An organic radical with 8 nuclei, in a field

An electron spin 1/2 has H = 80 Sᶻ + Σ A S·I (model values, MHz) with 4 × ¹H (I = 1/2, A = 30), 2 × ¹⁹F (I = 1/2, A = 10) and 2 × ²H (I = 1, A = −3). Bound the lowest energy E at M = Sᶻ + Σ Iᶻ = −5/2, 1/2 and 7/2.

Bounds are rounded outwards (lower ones down, upper ones up), and the pieces' minima and the coefficients in Hψ/ψ are rounded down. Gains and percentages come from the printed bounds.

A star of bonds has no sign problem, so by Perron–Frobenius each group's total spin K is maximal in the lowest state, K = (2, 1, 2). Give each a piece A S·K + βSᶻ − μm, with m = Sᶻ + Kᶻ. These sum to H − μM if Σβ = 80 + 2μ, and then E ≥ μM + the sum of their minima. Their lower Breit–Rabi levels are −A/4 − μm − ½√(A²(K+½)² + 2Aβm + β²), or AK/2 ± β/2 − μm in the stretched states m = ±(K+½). With μ = 0, β = (60, 20, 0) gives E ≥ −67.967 − 16.862 − 3.000 = −87.829 at every M.

Barta's bound is E ≥ min Hψ/ψ for any ψ > 0, with the off-diagonal elements made negative. View a group as 2K qubits with n up, and take ψ = Π zⁿ. To the diagonal energy, flip-flops add −Σ|A|z(2K − n)/2 with the electron up, and −Σ|A|n/(2z) with it down.

M = −5/2. The basis state Sᶻ = −1/2, Kᶻ = (1, −1, −2) gives E ≤ −(80 + 30×1 − 10×1 + 3×2)/2 = −53. With μ = −10 the minima are:
  A = 30, β = 65, at m = −1/2: −7.5 − 5 − ½√(75² − 1950 + 65²) ≥ −56.941
  A = 10, β = 10, at m = −3/2 (stretched): 5 − 5 − 15 ≥ −15.000
  A = −3, β = −15, at m = −5/2 (stretched): −3 + 7.5 − 25 ≥ −20.500
So E ≥ −56.941 − 15.000 − 20.500 + 25 = −67.441. With z = (1.44, 0.245, 0.0558), Hψ/ψ is at least:
  electron up, Σn = 2: −81.185 + 36.6n₁ + 6.225n₂ − 1.417n₃, least at (0, 0, 2): −84.019
  electron down, Σn = 3: −8 − 25.417n₁ − 25.409n₂ − 25.382n₃, least at (3, 0, 0): −84.251
So E ≥ −84.251 by Barta. Diagonalizing 15 states certifies [−66.7025, −66.7024], with ⟨Kᶻ⟩ ≈ (0.79, −0.92, −1.99).

M = 1/2. The basis state Sᶻ = −1/2, Kᶻ = (2, 1, −2) gives E ≤ −(80 + 30×2 + 10×1 + 3×2)/2 = −78. With μ = −1 the minima are:
  A = 30, β = 61, at m = 3/2: −7.5 + 1.5 − ½√(75² + 5490 + 61²) ≥ −66.902
  A = 10, β = 20, at m = 1/2: −2.5 + 0.5 − ½√(15² + 200 + 20²) ≥ −16.362
  A = −3, β = −3, at m = −5/2 (stretched): −3 + 1.5 − 2.5 ≥ −4.000
So E ≥ −66.902 − 16.362 − 4.000 − 0.5 = −87.764. With z = (1.8, 2.6, 1), Hψ/ψ is at least:
  electron up, Σn = 5: −132 + 42n₁ + 18n₂, least at (0, 1, 4): −114
  electron down, Σn = 6: −8 − 23.334n₁ − 6.924n₂, least at (4, 2, 0): −115.184
So E ≥ −115.184 by Barta. Diagonalizing 25 states certifies [−84.4590, −84.4589], with ⟨Kᶻ⟩ ≈ (1.96, 1.00, −2.00).

M = 7/2. The basis state Sᶻ = −1/2, Kᶻ = (2, 1, 1) gives E ≤ −(80 + 30×2 + 10×1 − 3×1)/2 = −73.5. With μ = 1.6 the minima are:
  A = 30, β = 52.2, at m = 3/2: −7.5 − 2.4 − ½√(75² + 4698 + 52.2²) ≥ −67.014
  A = 10, β = 18, at m = 1/2: −2.5 − 0.8 − ½√(15² + 180 + 18²) ≥ −16.800
  A = −3, β = 13, at m = 1/2: 0.75 − 0.8 − ½√(7.5² − 39 + 13²) ≥ −6.874
So E ≥ −67.014 − 16.800 − 6.874 + 5.6 = −85.088. With z = (4.3, 15, 54), Hψ/ψ is at least:
  electron up, Σn = 8: −724 + 79.5n₁ + 80n₂ + 79.5n₃, least at (4, 0, 4): −88
  electron down, Σn = 9: −8 − 18.489n₁ − 5.334n₂ + 1.472n₃, least at (4, 2, 3): −88.208
So E ≥ −88.208 by Barta. Diagonalizing 9 states certifies [−80.4438, −80.4437], with ⟨Kᶻ⟩ ≈ (1.95, 1.00, 1.00).

Each bound's distance from the upper end of E's enclosure, relative to that end's gain below the basis state. The last two bounds optimize a log ψ that is quadratic in the n's:
M | gain | pieces | Barta | quadratic, lower | quadratic, upper
−5/2 | 13.7024 | 5.4% | 128% | −66.7042 (0.013%) | −66.7022 (<0.01%)
1/2 | 6.4589 | 51% | 476% | −84.472 (0.20%) | −84.4589 (<0.01%)
7/2 | 6.9437 | 67% | 112% | −80.4438 (<0.01%) | −80.4437 (<0.01%)